Hydrogen in a hard sphere with a transverse electric field and a magnetic field

In atomic units and without spin, H = ½(p + A)² − 1/r + 2x, with A = (−y, x, 0), in the continuum ball r < 2, with ψ = 0 at its wall. Enclose E, the lowest level with even parity in z. Levels are counted within that sector.

Bounds are rounded outwards (lower ones and floors down, upper ones up). Gaps come from the printed numbers.

Split off U = 2x + 0.5(x² + y²), which is at least −4 in the ball. The rest, including L_z, separates, and local energies bound its first levels:
level | orbital (m) | at least | with U = −4
1 | 1s | −0.126 | −4.126
2 | 2p (−1) | 0.576 | −3.424
3 | 3d (−2) | 1.327 | −2.673
4 | 4f (−3) | 2.342 | −1.658
5 | 2p (1) | 2.576 | −1.424
6 | 3d (0) | 3.327 | −0.673
7 | 2s | 3.327 | −0.673
8 | 5g (−4) | 3.646 | −0.354
9 | 4f (−1) | 4.342 | 0.342
10 | 6h (−5) | 5.245 | 1.245

Try f = (2 − r)Y(0, 0), where Y(ℓ, m) are normalized spherical harmonics with Condon–Shortley signs.
  xY(0, 0) = r[−(√6/6)Y(1, 1) + (√6/6)Y(1, −1)], and ⟨r⟩ = 1.
  (x² + y²)Y(0, 0) = r²[(2/3)Y(0, 0) − (2√5/15)Y(2, 0)], and ⟨r²⟩ = 8/7.
With ⟨½p²⟩ = 5/4 and ⟨1/r⟩ = 5/4, E ≤ 1.25 − 1.25 + 8/21 ≤ 0.381, and the variance is 2.591. Temple's bound E ≥ ⟨H⟩ − variance/(ρ − ⟨H⟩) needs a floor ρ under level 2 but above ⟨H⟩, and −3.424 is too low.

To raise it, replace U by sU − 4(1 − s), so that every level rises with s. A floor ρ for one level then stays valid at larger s. There, each negative root of (H − ρ)v = μ(H − ρ)²v in a basis gives a floor ρ + 1/μ for one of the levels below (Lehmann). With 455 polynomials, and each s chosen beforehand from their Ritz values:
s | floor used | new floors, from level 1 | seconds, given the matrices
0.15 | 1.245 for level 10 | −3.504, −2.760, −1.966, −0.930, −0.761, −0.051, 0.026, 0.389, 1.013 | 0.08
0.25 | 1.013 for level 9 | −3.112, −2.336, −1.499, −0.444, −0.339, 0.351, 0.495, 0.886 | 0.07
0.3 | 0.886 for level 8 | −2.922, −2.130, −1.268, −0.201, −0.133, 0.548, 0.730 | 0.09
0.4 | 0.548 for level 6 | −2.551, −1.726, −0.811, 0.268, 0.283 | 0.07
0.6 | 0.268 for level 4 | −1.845, −0.947, 0.078 | 0.08
0.85 | 0.078 for level 3 | −1.015, −0.015 | 0.07
With ρ = −0.015 as the floor for level 2, the single function f still gives nothing. Four orthogonal functions, each normalized, do better:
function | row of H | row of H² | coefficient
(2 − r)Y(0, 0) | 0.381, −0.873, 0.873, 0 | 2.736, −3.946, 2.200, 1.008 | 5
r(2 − r)Y(1, 1) | −0.873, 3.417, 0, 0 | −3.946, 17.332, −1.333, 0 | 1
r(2 − r)Y(1, −1) | 0.873, 0, 1.417, 1.155 | 2.200, −1.333, 7.665, 5.480 | −3
r²(2 − r)Y(2, −2) | 0, 0, 1.155, 2.623 | 1.008, 0, 5.480, 20.345 | 1
That mixture has ⟨H⟩ ≈ −13.532/36 ≈ −0.3759, ⟨H²⟩ ≈ 54.8/36 ≈ 1.5222 and variance 1.3809, so −4.3 ≤ E ≤ −0.3.

Lehmann's lower bound is Temple's for the best mixture. Here it and Ritz's upper bound use polynomials in r, x, y and z that vanish at the wall, and Δ ≈ 1.07 is the distance to level 2.
degree | functions | Lehmann from −0.015 | Ritz | gap/Δ | seconds, given the matrices
1 | 1 | no bound | 0.381 | – | 0.003
2 | 4 | −3.2 | −0.3 | 2.7 | 0.003
3 | 10 | −0.86 | −0.48 | 0.36 | 0.004
4 | 20 | −0.612 | −0.527 | 0.079 | 0.004
5 | 35 | −0.559 | −0.536 | 0.021 | 0.005
7 | 84 | −0.53778 | −0.53736 | 3.9e-4 | 0.008
9 | 165 | −0.5373709 | −0.5373687 | 2.1e-6 | 0.02
11 | 286 | −0.5373688037 | −0.5373687990 | 4.4e-9 | 0.07
The first floor, −3.424, is below E itself.

The best function has ⟨x⟩ ≈ −0.660 (f has 0) and ⟨x² + y²⟩ ≈ 0.909 (f has 0.762), and its largest weights are 0.5823 on Y(0, 0), 0.2997 on Y(1, −1), 0.0725 on Y(2, −2), 0.0327 on Y(1, 1) and 0.0092 on Y(3, −3) (uncertified).

Scaling the applied fields:
factor | steps in s | level 2's floor before | after | lower | upper
0.1 | 1 | 1.076 | 1.475 | −0.12894 | −0.12893
0.3 | 2 | 0.076 | 1.272 | −0.16061 | −0.16060
0.7 | 3 | −1.924 | 0.852 | −0.32300 | −0.32299
1 | 6 | −3.424 | −0.015 | −0.53737 | −0.53736
At factor 1.3 no bound was found.